Three-index conditions on a few orbitals: triplet H₂AlCH with Al–C at 2.8 Å, (6e, 7o)

The model geometry, chosen for the triplet, is planar C2v, with these bond lengths in Å: Al–C 1.90; C–H1 1.09; Al–H2, Al–H3 1.59. Angles: Al–C–H1 180°, H2–Al–C 119°. From there Al–C is set to 2.8 Å, the pieces moving rigidly. H is the Coulomb Hamiltonian of 6 electrons in the 7 natural orbitals of a ³A₂ CASSCF/cc-pVDZ solution, with 8 inner orbitals (5 a₁, 1 b₁, 2 b₂) kept full. This finite model is defined by its integrals in double precision, and its lower bounds say nothing about the continuum.

Orbitals (C2v labels; main atomic weights; outer means beyond the valence shells):
1 (a₁): σ(C–H1); H1 1s 42%, C 2s 35%
2 (a₁): σ(Al–C); C 2s 33%, C 2p 33%, Al 3p 23%
3 (b₂): C 2p
4 (b₁): C 2pπ
5 (a₁): σ*(Al–C); Al 3p 38%, Al 3s 20%, C 2s 19%
6 (a₁): σ*(C–H1); H1 1s 52%, C 2p 34%
7 (b₁): outer C p

The determinant Φ with occupations |2211000⟩ and unpaired spins up lies at −281.3212 hartree. E is H's lowest triplet eigenvalue, in millihartree (mEh) from there, and −E will be called the correlation energy. On which orbitals must T1 and T2′ be imposed to mend the DQG lower bound?

Energy bounds are rounded outwards (lower ones down, upper ones up). The gaps and percentages that follow come from the printed numbers.

⟨H⟩ is linear in the one- and two-electron density matrices (the moments), so its minimum under conditions that every state obeys is a lower bound, here certified in interval arithmetic. The minimizing moments are called the optimum. With annihilators a, occupations n = a†a and their total N, ⟨B†B⟩ ≥ 0 for any linear combination B of monomials aa (D), a†a† (Q) or a†a (G). For aaa (T1) or a†aa (T2), the three-electron terms cancel in ⟨B†B + BB†⟩ ≥ 0. T2′ is ⟨B†B + CC†⟩ ≥ 0, where C is of type a†aa and B adds single annihilators to it. With S_z = S = 1, the sum rules are ⟨X(N↑ − 4)⟩ = ⟨X(N↓ − 2)⟩ = ⟨XS₊⟩ = 0 for X = 1 or a†a.

Full CI (146 ³A₂ functions) gives a state Ψ with the leading weights |2211000⟩ 0.900, |2111100⟩ 0.043, |2011200⟩ 0.030, |2110101⟩ 0.0063, |0211020⟩ 0.0049, |1211010⟩ 0.0041 and occupations 1.975, 1.882, 1.000, 0.991, 0.119, 0.023, 0.010. Ψ proves E ≤ −73.0677 and is numerically exact, so a lower bound's gap to that is its own slack. DQG gives E ≥ −79.75 in 0.7 s, a gap of 6.6823 mEh, or 9.1% of the correlation energy.

Restricted to k orbitals, T1 and T2′ are matrices with one row for each operator, or C(2k,3) + 2k C(2k,2) + 2k rows. The DQG optimum, with (uncertified) occupations 1.970, 1.874, 0.999, 0.990, 0.126, 0.027, 0.013, violates them by over 10⁻⁵ on 3 of the 21 pairs, 24 of the 35 triples and 35 of the 35 quadruples of orbitals. An eigenvalue is the least value of a condition's mean square over B with coefficients of norm 1. Each line below adds the conditions on one of the most violated sets to DQG, or on all sets of a size at once, as separate matrices.
orbitals | rows | lowest eigenvalue | E ≥ | DQG gap closed
{1,4} | 32 | −0.00074 | −79.75 | 0%
{3,5} | 32 | −0.00059 | −79.75 | 0%
{1,2,6} | 116 | −0.0037 | −79.27 | 7.2%
{1,2,5} | 116 | −0.0030 | −79.57 | 2.7%
{2,5,6} | 116 | −0.0028 | −79.45 | 4.5%
{1,2,5,6} | 288 | −0.0093 | −76.53 | 48%
{1,2,4,5} | 288 | −0.0038 | −79.42 | 4.9%
{1,2,3,6} | 288 | −0.0038 | −79.14 | 9.1%
{1,2,4,6} | 288 | −0.0038 | −79.12 | 9.4%
all pairs | 672 | – | −79.74 | 0.1%
all triples | 4060 | – | −78.65 | 16%

Now grow the best of those quadruples, 1 [σ(C–H1)], 2 [σ(Al–C)], 5 [σ*(Al–C)] and 6 [σ*(C–H1)], by adding each time the orbital that exposes the lowest eigenvalue. The DQG optimum violates T1 on the set. For B = a₆↑a₂↑a₁↑ (braces are anticommutators), {B†, B} = n₁↑n₂↑n₆↑ + (1−n₁↑)(1−n₂↑)(1−n₆↑) = 1 − n₁↑ − n₂↑ − n₆↑ + n₁↑n₂↑ + n₁↑n₆↑ + n₂↑n₆↑ has the mean 0.0023 in Ψ, but −0.0009 in that optimum.
The DQG optimum violates T2′ on the set. Take B₁ = a†₆↓a₂↑a₁↑, B₂ = a†₆↓a₆↑a₁↑ and B₃ = a†₆↓a₆↑a₂↑.
rounded mean of | Ψ | DQG
{B₁†, B₁} = n₁↑n₂↑(1−n₆↓) + (1−n₁↑)(1−n₂↑)n₆↓ = n₆↓ + n₁↑n₂↑ − n₁↑n₆↓ − n₂↑n₆↓ | 0.9417 | 0.9384
{B₂†, B₂} = n₁↑n₆↑(1−n₆↓) + (1−n₁↑)(1−n₆↑)n₆↓ | 0.0039 | 0.0019
{B₃†, B₃} = n₂↑n₆↑(1−n₆↓) + (1−n₂↑)(1−n₆↑)n₆↓ | 0.0051 | 0.0014
{B₁†, B₂} = [n₁↑(1−n₆↓) − (1−n₁↑)n₆↓]a†₂↑a₆↑ = (n₁↑ − n₆↓)a†₂↑a₆↑ | 0.0001 | 0.0031
{B₁†, B₃} = −[n₂↑(1−n₆↓) − (1−n₂↑)n₆↓]a†₁↑a₆↑ = −(n₂↑ − n₆↓)a†₁↑a₆↑ | 0.0315 | 0.0364
{B₂†, B₃} = [n₆↑(1−n₆↓) − (1−n₆↑)n₆↓]a†₁↑a₂↑ = (n₆↑ − n₆↓)a†₁↑a₂↑ | −0.0013 | −0.0014
For B = B₁ − 9B₂ − 16B₃, the last column gives ⟨B†B + BB†⟩ = 0.9384 + 81×0.0019 + 256×0.0014 − 18×0.0031 − 32×0.0364 − 288×0.0014 = −0.1731, against 1.1790 in Ψ. With 288 rows on {1,2,5,6} (1.2 s), E ≥ −76.53: 48% of the DQG gap is closed.

Adding orbital 3, 4 or 7 would expose an eigenvalue of −0.0038, −0.0020 or −0.0029, so 3 [C 2p] is next. The previous optimum violates T1 on the enlarged set. For B = a₆↑a₃↓a₃↑, {B†, B} = n₃↑n₃↓n₆↑ + (1−n₃↑)(1−n₃↓)(1−n₆↑) = 1 − n₃↑ − n₃↓ − n₆↑ + n₃↑n₃↓ + n₃↑n₆↑ + n₃↓n₆↑ has the rounded mean 0.0000 in Ψ, but −0.0007 in that optimum.
The previous optimum violates T2′ on the enlarged set. For B = a†₁↑a₃↓a₃↑, {B†, B} = (1−n₁↑)n₃↑n₃↓ + n₁↑(1−n₃↑)(1−n₃↓) = n₁↑ − n₁↑n₃↑ − n₁↑n₃↓ + n₃↑n₃↓ has the rounded mean 0.0000 in Ψ, but −0.0004 in that optimum. With 580 rows on {1,2,3,5,6} (2.0 s), E ≥ −76.13: 54% of the DQG gap is closed.

Adding orbital 4 or 7 would expose an eigenvalue of −0.0024 or −0.0026, so 7 [outer C p] is next. The previous optimum violates T1 on the enlarged set. Take B₁ = a₇↑a₅↑a₁↑ and B₂ = a₇↑a₅↑a₂↑.
rounded mean of | Ψ | optimum
{B₁†, B₁} = n₁↑n₅↑n₇↑ + (1−n₁↑)(1−n₅↑)(1−n₇↑) = 1 − n₁↑ − n₅↑ − n₇↑ + n₁↑n₅↑ + n₁↑n₇↑ + n₅↑n₇↑ | 0.0089 | 0.0084
{B₂†, B₂} = n₂↑n₅↑n₇↑ + (1−n₂↑)(1−n₅↑)(1−n₇↑) | 0.0017 | −0.0002
{B₁†, B₂} = [n₅↑n₇↑ − (1−n₅↑)(1−n₇↑)]a†₁↑a₂↑ = −(1 − n₅↑ − n₇↑)a†₁↑a₂↑ | 0.0026 | 0.0028
The last column's −0.0002 for B₂ is already impossible, and the cross term makes it worse. For B = B₁ − 2B₂, ⟨B†B + BB†⟩ = 0.0084 − 4×0.0002 − 4×0.0028 = −0.0036, against 0.0053 in Ψ.
The previous optimum violates T2′ on the enlarged set. Take B₁ = a†₇↑a₆↑a₂↑ and B₂ = a†₇↑a₆↑a₁↑.
rounded mean of | Ψ | optimum
{B₁†, B₁} = n₂↑n₆↑(1−n₇↑) + (1−n₂↑)(1−n₆↑)n₇↑ = n₇↑ + n₂↑n₆↑ − n₂↑n₇↑ − n₆↑n₇↑ | 0.01178 | 0.00975
{B₂†, B₂} = n₁↑n₆↑(1−n₇↑) + (1−n₁↑)(1−n₆↑)n₇↑ | 0.00429 | 0.00097
{B₁†, B₂} = [n₆↑(1−n₇↑) − (1−n₆↑)n₇↑]a†₂↑a₁↑ = (n₆↑ − n₇↑)a†₂↑a₁↑ | −0.00299 | −0.00327
In the last column the cross term's size exceeds the Cauchy–Schwarz limit √(0.00975×0.00097) = 0.00308. For B = B₁ + 3B₂, ⟨B†B + BB†⟩ = 0.00975 + 9×0.00097 − 6×0.00327 = −0.00114, against 0.03245 in Ψ. With 1,024 rows on {1,2,3,5,6,7} (2.3 s), E ≥ −75.63: 62% of the DQG gap is closed.

Orbital 4 [C 2pπ] comes last. With 1,652 rows on {1,2,3,4,5,6,7} (5.0 s), E ≥ −73.2046: 98% of the DQG gap is closed, and 0.1369 mEh (0.19% of the correlation energy) is left.

Leaving one orbital out loses part of the full gain, from DQG to T1 and T2′ on all orbitals:
orbital | occupation in Ψ | E ≥ | share of the full gain lost
1 [σ(C–H1)] | 1.975 | −77.97 | 73%
2 [σ(Al–C)] | 1.882 | −77.65 | 68%
3 [C 2p] | 1.000 | −73.669 | 7.1%
4 [C 2pπ] | 0.991 | −75.63 | 37%
5 [σ*(Al–C)] | 0.119 | −77.22 | 61%
6 [σ*(C–H1)] | 0.023 | −77.38 | 64%
7 [outer C p] | 0.010 | −75.54 | 36%

So 5 of the 7 orbitals, with 35% of the rows, bring 55% of what all 7 gain.